Is there a gap in a chain of 3 species with biased exchange?

Each site of an infinite chain has the states |0⟩, |1⟩, |2⟩, and H = Σhᵢ, where hᵢ acts on 2 consecutive sites as P₁ + (1/4)P₂, with orthogonal projectors on
P₁: |02⟩ − 2|20⟩
P₂: |11⟩
Bound Δ, the infimum of the positive spectrum over all finite defects and domain walls between zero-energy states.

All bounds are rounded outwards (lower ones down, upper ones up). The percentage after “at least” comes from the printed bounds, and is rounded down.

The moves conserve the counts N(1) and N(2). Up to period 3, the repeating patterns on which no term acts are 0, 2, 01, 12, 001 and 122.

Upper bounds. H maps a finite defect in such patterns only to other shapes and positions of it, and any positive level among these is at least Δ (z is the Bloch phase per step, tried at ±1). A search of hundreds of defects for low levels gave these examples:
- …000 1021 000… and …000 1201 000… form a closed class, which stays in place. On it 5H = [[1,−2], [−2,4]]. Here there is 1 zero mode, and the next level is 1.
- …000 10211 000… and …000 12011 000… form a closed class, which stays in place. On it 20H = [[9,−8], [−8,21]]. Here the lowest level is 1/4.
- …000 2 000… only hops, in steps of 1. On it 5H = 5 − 2z − 2z⁻¹. At z = 1 this is 1/5.

On 3 sites, h₁+h₂ splits the strings on which it acts into connected classes:
002 020 200 (and 1 more with this spectrum): [[1,−2,0], [−2,5,−2], [0,−2,4]]/5, eigenvalues 0, 3/5, 7/5
011 (and 3 more with this spectrum): 1/4
021 201 (and 1 more with this spectrum): [[1,−2], [−2,4]]/5, eigenvalues 0, 1
111: 1/2

Lower bounds. Let εₘ be the least nonzero level of m consecutive terms with open ends. Terms more than 1 apart commute, so their products are ≥ 0, and ‖h‖ ≤ 1. Squaring the block and adding its translates, as Knabe did, then gives Δ ≥ (mεₘ − 1)/(m − 1). Gosset and Mozgunov's weights j(m + 1 − j) on the terms give (ε₇ − 1/12) at m = 7. A semidefinite program also finds a γ for which H² − γH splits into positive m-term pieces and positive distant products, so Δ ≥ γ.
m | largest matrix | εₘ ≥ | in the class of | Knabe | Gosset–Mozgunov | unknowns in the program | γ | seconds
2 | 3 | 1/4 | 011 | none | none | 2 | 0.199999 | 0.04
3 | 6 | 1/4 | 0011 | none | none | – | not run | 0.02
4 | 10 | 1/4 | 00011 | none | 5/84 | – | not run | 0.05
5 | 20 | 1/4 | 000011 | 1/16 | 0.117 | – | not run | 0.1
6 | 35 | 0.249999 | 0000011 | 0.0999 | 0.148 | – | not run | 0.3
7 | 70 | 0.249999 | 00000011 | 0.124 | 0.166 | – | not run | 0.9

A short certificate, checked exactly, is M = {h₁,h₂} + ΣᵢΣ_P aᵢ(P) g(P) Pᵢ ≥ 0, where h = Σg(P) P:
projector | g | a₁, a₂ | g − Σa
P₁ | 1 | 2/5, 2/5 | 1/5
P₂ | 1/4 | 0, 1/20 | 1/5
The anticommutators have total weight 1 at distance 1, as in H², and farther terms commute and have products ≥ 0. So the translates of M add up to at most H² − (1/5)H, and Δ ≥ 1/5. On each class of connected states on which a term acts, M is
002 020 200 (and 1 more with this spectrum): [[2,−6,4], [−6,18,−12], [4,−12,8]]/25, eigenvalues 0 (×2), 28/25
011 (and 1 more with this spectrum): 1/80
021 201 (and 1 more with this spectrum): [[2,−4], [−4,8]]/25, eigenvalues 0, 2/5
110 (and 1 more with this spectrum): 0
111: 11/80

The certificate meets the last defect's level, so Δ = 1/5 exactly. The level ε₇ exceeds Δ by at least 24%.